Ground-state bootstrap of a double well coupled to a harmonic mode

On the whole of ℝ², with ħ = 1, H = ½(p_x² + p_y²) + V and
  V = (x² − 1)² + 3(y − x)².
Bound the ground energy E₀ on both sides.

Bounds, including derived ones, are rounded outwards (lower ones down, upper ones up). Widths, growth factors and percentages come from the printed numbers, and keep two significant digits.

Expanded, V = x⁴ + x² − 6xy + 3y² + 1. The ground state is invariant under (x, y) → (−x, −y). The partial derivatives of V are
  V_x = 4x³ + 2x − 6y
  V_y = −6x + 6y
Stationarity, ⟨[H, O]⟩ = 0, gives
  O = xp_x: ⟨p_x²⟩ = 4⟨x⁴⟩ + 2⟨x²⟩ − 6⟨xy⟩
  O = yp_y: ⟨p_y²⟩ = −6⟨xy⟩ + 6⟨y²⟩
  O = xp_y − yp_x: −4⟨x³y⟩ − 6⟨x²⟩ + 4⟨xy⟩ + 6⟨y²⟩ = 0
So E₀ = ⟨ε⟩, with ε = 3x⁴ + 2x² − 12xy + 6y² + 1.

Every state has ⟨O†O⟩ ≥ 0, and the ground state also has ⟨O†[H, O]⟩ ≥ 0, as O cannot lower its energy. For O = ∂_x + W, with a polynomial W, these are ⟨P⟩ ≥ 0 and ⟨N⟩ ≥ 0, where
  P = xV_x + W² − W_x, N = ½V_xx − 2WV_x + 0.5|∇W|², and likewise in the other variables.

From below:
  O = ∂_x + 1.9x − 1.6y: P₁ = 4x⁴ + 5.61x² − 12.08xy + 2.56y² − 1.9
  O = ∂_y − 1.6x + 1.8y: P₂ = 2.56x² − 11.76xy + 9.24y² − 1.8
  ε − 0.5P₁ − 0.5P₂ = x⁴ − 2.085x² − 0.08xy + 0.1y² + 2.85
This equals 1.72 + Σ vᵀGv, where the positive pivots of G's Gaussian elimination show that it is a sum of squares:
  v = (x², 1), G = [1, −1.0525; −1.0525, 1.13], pivots ≈ 1.0, 0.022
  v = (y, x), G = [0.1, −0.04; −0.04, 0.02], pivots ≈ 0.10, 0.0040
Hence E₀ ≥ 1.72.

Give weight 1 to x and weight 2 to y and each momentum. Both conditions, for all O up to a total weight, and stationarity, for products of two such O, form a semidefinite program in the moments. Its least and greatest ⟨H⟩ bound E₀, and its duals are checked exactly. The width between the bounds is relative to the zero-point energy, E₀ − min V ≈ 2.49.

constraints | free moments | lower | upper | width | seconds
⟨V⟩ with position moments only | 4 | 0 | none | — | 0.01
weight 2, without ⟨O†[H, O]⟩ ≥ 0 | 4 | 1.79 | none | — | 0.02
weight 2 (6 operators) | 4 | 1.79 | 2.66 | 0.35 | 0.03
weight 3 (10 operators) | 8 | 2.427 | 2.66 | 0.094 | 0.05
weight 4 (20 operators) | 13 | 2.4891 | 2.512 | 0.0092 | 0.09
weight 5 (30 operators) | 22 | 2.490210 | 2.49050 | 1.2×10⁻⁴ | 0.2
weight 6 (50 operators) | 29 | 2.49024576 | 2.49024582 | 2.4×10⁻⁸ | 0.7

Trial states give E₀ ≤ 2.96 (Hartree product) and E₀ ≤ 2.49024578 (44 oscillator states a variable). The bootstrap's upper bound passes the first at weight 2.

With constraints left out at weight 5, each bound's distance from the opposite end of the best interval, [2.49024576, 2.49024578], grows by the factor in brackets:

restriction | lower | upper
momenta appear in no product | 2.448 (×1200) | 2.64 (×590)
no product of two momenta | 2.48939 (×24) | 2.552 (×240)
no O above weight 2 mixes variables | 2.4840 (×170) | 2.552 (×240)
⟨O†[H, O]⟩ ≥ 0 only to weight 4, stationarity kept | 2.4891 (×32) | 2.512 (×86)
no O of weight 5 acts on y | 2.49002 (×6.3) | 2.4950 (×19)

The same constraints bound other means. The further columns are uncertified.

mean of | certified at weight 5 | a loose optimum at weight 2, without ⟨O†[H, O]⟩ ≥ 0 | Hartree product state
x² | [0.56055, 0.56091] | 1.033 | 0.69
y² | [0.60385, 0.60429] | 1.05 | 0.73
xy | [0.44033, 0.44073] | 0.90 | 0.53
x⁴ | [0.67666, 0.67724] | 1.068 | 0.84
p_x² | [1.18576, 1.18637] | 0.94 | 1.57

The loose optimum has ⟨x⁴⟩/⟨x²⟩² = 1.00, as if |x| took a single value, while the true ratio is in [2.150, 2.156]. O = x + 0.81y − 0.13x³ has zero mean, ⟨O[H, O]⟩ ≤ 0.6609 and ⟨O²⟩ ≥ 1.4068, so E₁ − E₀ ≤ 0.470 (diagonalization gives 0.446). A Gaussian with variances 0.16 and 0.2, centred at (−0.73, −0.73), gives E₀ ≤ 2.973, above the best upper bound by 19% of the zero-point energy.